Bound states of a network with nine attractive vertices and four leads

The wires are AB, AD, BC, BK, CE, CF, DG, DN, FI, GH, HJ, IL, JK, JM, LM, LN of length 1. Half-infinite leads start at F (three of them) and N. A continuous ψ has the energy ∫ψ′² + Σαψ(vertex)², with α = −2 at B, L, M and N; α = −1 at A, G, H, I and K; α = 0 at C, D, E, F and J. Count the levels λ = −κ² below the continuum, and bound them.

Bounds on λ and κ are rounded outwards (lower ones down, upper ones up), and for the supersolution κ coth κℓ is rounded down and κ/sinh κℓ up. Percentages and factors come from the printed bounds, and are rounded up.

For given vertex values, named after the vertices, the least energy is approached with ψ linear on the wires and nearly constant on the leads:

A² + B² + 3C² + 3D² + E² + 2F² + G² + H² + I² + 3J² + K² + L² − 2AB − 2AD − 2BC − 2BK − 2CE − 2CF − 2DG − 2DN − 2FI − 2GH − 2HJ − 2IL − 2JK − 2JM − 2LM − 2LN
= (E − C)² + (A − B − D)² + 2(C − B/2 − F/2)² + (3/2)(F − B/3 − 2I/3)² + (G − D − H)² + (1/3)(I − B − 3L)² + (K − B − J)² − 2(B + D/2 + J/2 + L/2)² + (3/2)(D − 2H/3 + J/3 + L/3 − 2N/3)² − (2/3)(H + J − L/2 + N)² + 3(J − M/3 + N/3)² − (3/2)(L + 2M/3 + 2N/3)² + (1/3)(M + 3N)² − (8/3)N².

With four negative squares, there are exactly four negative levels.

Cutting every wire at its midpoint lowers all levels, and forcing ψ = 0 at a vertex's neighbours raises the lowest. Either way, each attractive vertex is left at the centre of a star, whose κ solves one equation.

vertex | cut star | pinned star
A, G, H, I, K | κ[2 tanh(κ/2)] = 1, κ ≤ 1.044 | unbound: Σ1/ℓ = 2 ≥ 1
B, L | κ[3 tanh(κ/2)] = 2, κ ≤ 1.223 | unbound: Σ1/ℓ = 3 ≥ 2
M | κ[2 tanh(κ/2)] = 2, κ ≤ 1.544 | unbound: Σ1/ℓ = 2 ≥ 2
N | κ[1 + 2 tanh(κ/2)] = 2, κ ≤ 1.028 | unbound: Σ1/ℓ = 2 ≥ 2

So λ₁ ≥ −2.39. No pinned star binds, though the network does.

For given vertex values, the least energy plus κ²∫ψ² is a quadratic form. Its matrix Q has the diagonal α + κ×(leads) + Σκ coth κℓ and the off-diagonals −κ/sinh κℓ. At κ = 1.11, (κ coth κℓ, κ/sinh κℓ) is (1.380, 0.821) for ℓ = 1. Rounded down and applied to (14, 16, 5, 13, 3, 6, 16, 21, 34, 29, 21, 66, 103, 35), Q gives

A: 1.760×14 − 0.821×(16 + 13) = 0.831
B: 2.140×16 − 0.821×(14 + 5 + 21) = 1.4
C: 4.140×5 − 0.821×(16 + 3 + 6) = 0.175
D: 4.140×13 − 0.821×(14 + 16 + 35) = 0.455
E: 1.380×3 − 0.821×5 = 0.035
F: 6.090×6 − 0.821×(5 + 34) = 4.521
G: 1.760×16 − 0.821×(13 + 21) = 0.246
H: 1.760×21 − 0.821×(16 + 29) = 0.015
I: 1.760×34 − 0.821×(6 + 66) = 0.728
J: 4.140×29 − 0.821×(21 + 21 + 103) = 1.015
K: 1.760×21 − 0.821×(16 + 29) = 0.015
L: 2.140×66 − 0.821×(34 + 103 + 35) = 0.028
M: 0.760×103 − 0.821×(29 + 66) = 0.285
N: 1.870×35 − 0.821×(13 + 66) = 0.591

Such a positive vector with no negative row (a supersolution) makes Q positive semidefinite, so λ₁ ≥ −1.2321. In general Q has one negative pivot for each level below −κ². Take the pivots from A to N.

At κ = 1.105 they are 1.75, 1.75, 3.74, 3.65, 1.20, 5.86, 1.57, 1.32, 1.64, 3.62, 1.11, 1.72, 0.141, 0.00025, and at 1.104 the negative one is N's −0.033, so −1.2211 ≤ λ₁ ≤ −1.2188.
At κ = 0.823 they are 1.43, 1.09, 2.91, 2.73, 0.934, 4.53, 1.14, 0.726, 1.26, 2.54, −0.258, 1.02, 0.039, 0.604, and at 0.822 the negative ones are K's −0.27 and N's −0.33, so −0.6774 ≤ λ₂ ≤ −0.6756.
At κ = 0.524 they are 1.18, 0.496, 1.43, −0.276, 4.08, 4.55, 1.36, 0.507, 0.914, 1.39, 0.239, 0.018, −4.45, 0.016, and at 0.523 the negative ones are D's −0.31, L's −0.051 and M's −2.8, so −0.2746 ≤ λ₃ ≤ −0.2735.
At κ = 0.518 they are 1.18, 0.485, 1.38, −0.472, 2.83, 4.40, 1.31, 0.477, 0.906, 1.27, −0.053, 1.57, −3.44, 0.00044, and at 0.517 the negative ones are D's −0.51, K's −0.11, M's −3.5 and N's −0.0031, so −0.2684 ≤ λ₄ ≤ −0.2672.

Against those upper bounds, κ² of the deepest cut stars overstates the binding energies by at most 96%, a factor of 2.3, a factor of 5.5 and a factor of 4.1, and the supersolution, with κ set just above the numerical ground state's, overstates the first by at most 1.1%.

With R the inverse of the zero-energy form's matrix, changing one α by −1/Rᵥᵥ makes that form singular, and a level passes through zero.

vertex | α | Rᵥᵥ | the count becomes
A | −1 | 1/2 | 5 for α < −3
B | −2 | −1/2 | 3 for α ≥ 0
C | 0 | 1/2 | 5 for α < −2
D | 0 | 0 | 4 for every α
E | 0 | 3/2 | 5 for α < −2/3
F | 0 | 3/2 | 5 for α < −2/3
G | −1 | −3/8 | 3 for α ≥ 5/3
H | −1 | −3/8 | 3 for α ≥ 5/3
I | −1 | 5/2 | 5 for α < −7/5
J | 0 | 0 | 4 for every α
K | −1 | 1/2 | 5 for α < −3
L | −2 | 0 | 4 for every α
M | −2 | −3/8 | 3 for α ≥ 2/3
N | −2 | −3/8 | 3 for α ≥ 2/3